Two-electron density-matrix bounds for the cyclobutadiene radical cation (C₄H₄⁺), (7e, 8o)

The model geometry is planar D2h, with these bond lengths in Å: C1–C2, C3–C4 1.38; C1–C4, C2–C3 1.50; C1–H1, C2–H2, C3–H3, C4–H4 1.09. Angle: H1–C1–C2 135°. H is the Coulomb Hamiltonian of 7 electrons in the 8 natural orbitals of a ²B₂g CASSCF/cc-pVDZ solution, with 10 inner orbitals (3 ag, 2 b₃g, 3 b₁u, 2 b₂u) kept full. This finite model is defined by its integrals in double precision, and its lower bounds say nothing about the continuum.

Orbitals (D2h labels; main atomic weights):
1 (ag): σ(C2–C3, C1–C4); C 2p 89%, C 2s 10%
2 (b₂u): σ(C2–C3, C1–C4); C 2p 72%, C 2s 25%
3 (b₃u): π(C–C); C 2p 99%
4 (b₂g), 5 (b₁g): mixed π; C 2p 99%
6 (au): π*(C–C); C 2p 100%
7 (b₁u): σ*(C2–C3, C1–C4); C 2p 63%, C 2s 34%
8 (b₃g): σ*(C2–C3, C1–C4); C 2p 70%, C 2s 28%

The determinant Φ with occupations |22210000⟩ and unpaired spins up lies at −153.4199 hartree. E is H's lowest doublet eigenvalue, in millihartree (mEh) from there, and −E will be called the correlation energy. How closely does each positivity condition bound E, and what does it forbid?

Energy bounds are rounded outwards (lower ones down, upper ones up). The gaps and percentages that follow come from the printed numbers, and are rounded down where marked ≥.

⟨H⟩ is linear in the one- and two-electron density matrices (the moments), so its minimum under conditions that every state obeys is a lower bound, here certified in interval arithmetic. The minimizing moments are called the optimum. With annihilators a, occupations n = a†a and their total N, ⟨B†B⟩ ≥ 0 for any linear combination B of monomials aa (D), a†a† (Q) or a†a (G). For aaa (T1) or a†aa (T2), the three-electron terms cancel in ⟨B†B + BB†⟩ ≥ 0. With S_z = S = 1/2, the sum rules are ⟨X(N↑ − 4)⟩ = ⟨X(N↓ − 3)⟩ = ⟨XS₊⟩ = 0 for X = 1 or a†a. They fix 6 ↑↑, 12 ↑↓ and 3 ↓↓ electron pairs, and 6, 20 and 10 hole pairs. The 444 distinct moments fill blocks of these sizes.
operators | Ag | B₁g | B₂g | B₃g | Au | B₁u | B₂u | B₃u
D, Q, ΔS_z = 0 | 8 | 8 | 8 | 8 | 8 | 8 | 8 | 8
D, Q, ΔS_z = ±1 | 0 | 4 | 4 | 4 | 4 | 4 | 4 | 4
G, ΔS_z = 0 | 16 | 16 | 16 | 16 | 16 | 16 | 16 | 16
G, ΔS_z = ±1 | 8 | 8 | 8 | 8 | 8 | 8 | 8 | 8
T1, ΔS_z = ±1/2 | 28 | 28 | 28 | 28 | 28 | 28 | 28 | 28
T1, ΔS_z = ±3/2 | 7 | 7 | 7 | 7 | 7 | 7 | 7 | 7
T2, ΔS_z = ±1/2 | 92 | 92 | 92 | 92 | 92 | 92 | 92 | 92
T2, ΔS_z = ±3/2 | 28 | 28 | 28 | 28 | 28 | 28 | 28 | 28

H couples Φ by V = 111 mEh to a function with occupations |22101100⟩ that lies Δ = 757 above it, so those two alone reach about Δ/2 − √(V² + Δ²/4) = −16. Full CI (294 ²B₂g functions) gives a state Ψ with the leading weights |22210000⟩ 0.921, |22101100⟩ 0.022, |22012000⟩ 0.017, |11210011⟩ 0.0074, |12120010⟩ 0.0049, |21120001⟩ 0.0036 and occupations 1.975, 1.970, 1.923, 0.980, 0.067, 0.034, 0.029, 0.023. Ψ proves E ≤ −92.404 and is numerically exact, so a lower bound's gap to that is its own slack. Among cheaper upper bounds, CISD (40 functions) gives −87.8, CISDT (121 functions) gives −89.5 and CISDTQ (231 functions) gives −92.352, with excitations counted by orbital occupations.

In the ladder, Pauli caps each spin orbital at one electron. An eigenvalue is the least value of a condition's mean square over B with coefficients of norm 1, and the last column has those below −10⁻⁵ of the next two conditions, at each optimum.
conditions | E ≥ | gap | gap over −E | seconds | eigenvalues
D | −3126 | 3033.596 | 3283% | 0.07 | Q −2.5, G −8.8
D+Pauli | −2086 | 1993.596 | 2157% | 0.08 | Q −1.0, G −4.3
DQ | −773 | 680.596 | 737% | 0.1 | G −2.2, T1 −0.48
DG | −110.00 | 17.596 | 19% | 0.2 | Q −0.030, T1 −0.035
DQG | −106.01 | 13.606 | 15% | 0.2 | T1 −0.015, T2 −0.019
DQG+T1 | −96.64 | 4.236 | 4.6% | 0.4 | T2 −0.0042
DQG+T2 | −93.062 | 0.658 | 0.71% | 2.8 | T1 −0.00029
DQG+T1+T2 | −93.037 | 0.633 | 0.69% | 3.1 | –

D alone lets orbital 1 [σ(C2–C3, C1–C4)] hold 3.47 electrons, and Pauli closes 34% of the D gap.

The D+Pauli optimum violates Q, for example on orbitals 1, 2 [σ(C2–C3, C1–C4)]. Take B₁ = a†₁↑a†₁↓ and B₂ = a†₂↑a†₂↓.
rounded mean of | Ψ | D+Pauli
B₁†B₁ = (1−n₁↑)(1−n₁↓) = 1 − n₁↑ − n₁↓ + n₁↑n₁↓ | 0.004 | 0.870
B₂†B₂ = (1−n₂↑)(1−n₂↓) = 1 − n₂↑ − n₂↓ + n₂↑n₂↓ | 0.006 | 0.764
B₁†B₂ = a₁↓a₁↑a†₂↑a†₂↓ = a†₂↑a†₂↓a₁↓a₁↑ | 0.004 | −1.816
In the last column the cross term's size exceeds the Cauchy–Schwarz limit √(0.870×0.764) = 0.815. For B = B₁ + B₂, ⟨B†B⟩ = 0.870 + 0.764 − 2×1.816 = −1.998, against 0.018 in Ψ. In all, Q closes 66% of the D+Pauli gap. Imposing this 2×2 block alone gives E ≥ −1778, or 23% of the gain from Q. All of Q on these 2 orbitals gives E ≥ −1478, or 46% of that gain.

The DQ optimum violates G, for example on orbitals 3 [π(C–C)], 5 [mixed π] and 7, 8 [σ*(C2–C3, C1–C4)]. Take B₁ = a†₇↑a₅↑ and B₂ = a†₃↑a₈↑.
rounded mean of | Ψ | DQ
B₁†B₁ = n₅↑(1−n₇↑) = n₅↑ − n₅↑n₇↑ | 0.031 | 0.228
B₂†B₂ = (1−n₃↑)n₈↑ = n₈↑ − n₃↑n₈↑ | 0.001 | 0.181
B₁†B₂ = a†₅↑a₇↑a†₃↑a₈↑ = −a†₃↑a†₅↑a₈↑a₇↑ | 0.000 | −0.856
In the last column the cross term's size exceeds the Cauchy–Schwarz limit √(0.228×0.181) = 0.203. For B = B₁ + B₂, ⟨B†B⟩ = 0.228 + 0.181 − 2×0.856 = −1.303, against 0.032 in Ψ. In all, G closes 98% of the DQ gap. Imposing this 2×2 block alone gains next to nothing. All of G on these 4 orbitals gives E ≥ −767, or 0.9% of the gain from G.

The DG optimum violates Q, for example on orbitals 2 [σ(C2–C3, C1–C4)], 3 [π(C–C)] and 5 [mixed π]. Take B₁ = a†₅↑a†₅↓, B₂ = a†₃↑a†₃↓ and B₃ = a†₂↑a†₂↓.
rounded mean of | Ψ | DG
B₁†B₁ = (1−n₅↑)(1−n₅↓) = 1 − n₅↑ − n₅↓ + n₅↑n₅↓ | 0.952 | 0.926
B₂†B₂ = (1−n₃↑)(1−n₃↓) = 1 − n₃↑ − n₃↓ + n₃↑n₃↓ | 0.020 | 0.022
B₃†B₃ = (1−n₂↑)(1−n₂↓) = 1 − n₂↑ − n₂↓ + n₂↑n₂↓ | 0.006 | 0.010
B₁†B₂ = a₅↓a₅↑a†₃↑a†₃↓ = a†₃↑a†₃↓a₅↓a₅↑ | −0.127 | −0.139
B₁†B₃ = a₅↓a₅↑a†₂↑a†₂↓ = a†₂↑a†₂↓a₅↓a₅↑ | −0.034 | −0.117
B₂†B₃ = a₃↓a₃↑a†₂↑a†₂↓ = a†₂↑a†₂↓a₃↓a₃↑ | 0.005 | 0.002
For B = B₁ + 3B₂ + 4B₃, the last column gives ⟨B†B⟩ = 0.926 + 9×0.022 + 16×0.010 − 6×0.139 − 8×0.117 + 24×0.002 = −0.438, against 0.314 in Ψ. In all, Q closes 23% of the DG gap. Imposing this 3×3 block alone gives E ≥ −109.41, or 15% of the gain from Q. All of Q on these 3 orbitals gives E ≥ −109.37, or 16% of that gain.

The DQG optimum violates T1, for example on orbitals 3 [π(C–C)], 4 [mixed π] and 6 [π*(C–C)]. For B = a₆↑a₄↑a₃↑ (braces are anticommutators), {B†, B} = n₃↑n₄↑n₆↑ + (1−n₃↑)(1−n₄↑)(1−n₆↑) = 1 − n₃↑ − n₄↑ − n₆↑ + n₃↑n₄↑ + n₃↑n₆↑ + n₄↑n₆↑ has the mean 0.001 in Ψ, but −0.006 in that optimum. In all, T1 closes 69% of the DQG gap. Imposing this inequality alone gives E ≥ −105.77, or 2.6% of the gain from T1. All of T1 on these 3 orbitals gives E ≥ −105.77, or 2.6% of that gain.

The DQG optimum violates T2, for example on orbitals 2 [σ(C2–C3, C1–C4)], 3 [π(C–C)], 4, 5 [mixed π] and 6 [π*(C–C)]. Take B₁ = a†₆↑a₃↓a₂↓ and B₂ = a†₄↑a₅↓a₂↓.
rounded mean of | Ψ | DQG
{B₁†, B₁} = n₂↓n₃↓(1−n₆↑) + (1−n₂↓)(1−n₃↓)n₆↑ = n₆↑ + n₂↓n₃↓ − n₂↓n₆↑ − n₃↓n₆↑ | 0.931 | 0.928
{B₂†, B₂} = n₂↓(1−n₄↑)n₅↓ + (1−n₂↓)n₄↑(1−n₅↓) | 0.026 | 0.012
{B₁†, B₂} = −[n₂↓ + (1−n₂↓)]a†₃↓a†₄↑a₆↑a₅↓ = −a†₃↓a†₄↑a₆↑a₅↓ | 0.116 | 0.134
In the last column the cross term's size exceeds the Cauchy–Schwarz limit √(0.928×0.012) = 0.106. For B = B₁ − 6B₂, ⟨B†B + BB†⟩ = 0.928 + 36×0.012 − 12×0.134 = −0.248, against 0.475 in Ψ. In all, T2 closes 95% of the DQG gap. Imposing this 2×2 block alone gives E ≥ −105.99, or 0.2% of the gain from T2. All of T2 on these 5 orbitals gives E ≥ −104.41, or 12% of that gain.

The DQG+T1 optimum violates T2, for example on orbitals 2 [σ(C2–C3, C1–C4)], 3 [π(C–C)], 4, 5 [mixed π], 6 [π*(C–C)] and 7 [σ*(C2–C3, C1–C4)]. Take B₁ = a†₂↑a₇↓a₆↓, B₂ = a†₄↑a₆↓a₅↓ and B₃ = a†₆↑a₆↓a₃↓.
rounded mean of | Ψ | DQG+T1
{B₁†, B₁} = (1−n₂↑)n₆↓n₇↓ + n₂↑(1−n₆↓)(1−n₇↓) = n₂↑ − n₂↑n₆↓ − n₂↑n₇↓ + n₆↓n₇↓ | 0.9666 | 0.9635
{B₂†, B₂} = (1−n₄↑)n₅↓n₆↓ + n₄↑(1−n₅↓)(1−n₆↓) | 0.9476 | 0.9423
{B₃†, B₃} = n₃↓(1−n₆↑)n₆↓ + (1−n₃↓)n₆↑(1−n₆↓) | 0.0153 | 0.0154
{B₁†, B₂} = [n₆↓ + (1−n₆↓)]a†₄↑a†₇↓a₅↓a₂↑ = a†₄↑a†₇↓a₅↓a₂↑ | 0.0041 | 0.0054
{B₁†, B₃} = [n₆↓ + (1−n₆↓)]a†₆↑a†₇↓a₃↓a₂↑ = a†₆↑a†₇↓a₃↓a₂↑ | 0.0140 | 0.0271
{B₂†, B₃} = −[n₆↓ + (1−n₆↓)]a†₅↓a†₆↑a₄↑a₃↓ = −a†₅↓a†₆↑a₄↑a₃↓ | 0.1164 | 0.1194
For B = B₁ + 3B₂ − 24B₃, the last column gives ⟨B†B + BB†⟩ = 0.9635 + 9×0.9423 + 576×0.0154 + 6×0.0054 − 48×0.0271 − 144×0.1194 = −0.1474, against 0.8988 in Ψ. In all, T2 closes 85% of the DQG+T1 gap. Imposing this 3×3 block alone gains next to nothing. All of T2 on these 6 orbitals gives E ≥ −96.47, or 4.7% of the gain from T2.

The optima's moments, here and above, are uncertified. In this selection, n with no arrow counts both spins, and S is an orbital's spin.
rounded mean of | Ψ | DQG+T1+T2 | DQG+T1 | DQG | DQ
n₁ | 1.975 | 1.974 | 1.972 | 1.968 | 1.107
n₂ | 1.970 | 1.969 | 1.963 | 1.956 | 1.041
n₃ | 1.923 | 1.922 | 1.917 | 1.910 | 1.057
n₄ | 0.980 | 0.979 | 0.975 | 0.970 | 0.943
n₅ | 0.067 | 0.068 | 0.080 | 0.090 | 0.930
n₆ | 0.034 | 0.034 | 0.036 | 0.041 | 0.801
n₇ | 0.029 | 0.030 | 0.034 | 0.038 | 0.585
n₈ | 0.023 | 0.024 | 0.023 | 0.027 | 0.536
a†₅↑a†₅↓a₃↓a₃↑ | −0.127 | −0.127 | −0.129 | −0.129 | −0.309
a†₇↑a†₇↓a₁↓a₁↑ | −0.048 | −0.049 | −0.050 | −0.050 | −0.325
a†₆↑a†₆↓a₃↓a₃↑ | −0.047 | −0.047 | −0.048 | −0.041 | 0.251
S₅·S₆ | −0.015 | −0.015 | −0.015 | −0.014 | 0.124
S₃·S₅ | −0.007 | −0.007 | −0.007 | −0.009 | 0.510

So −93.037 ≤ E ≤ −92.404. CISD provably holds at least 87.8/106.01 ≥ 82.8% of the correlation energy by DQG, and 87.8/93.037 ≥ 94.3% by DQG+T1+T2.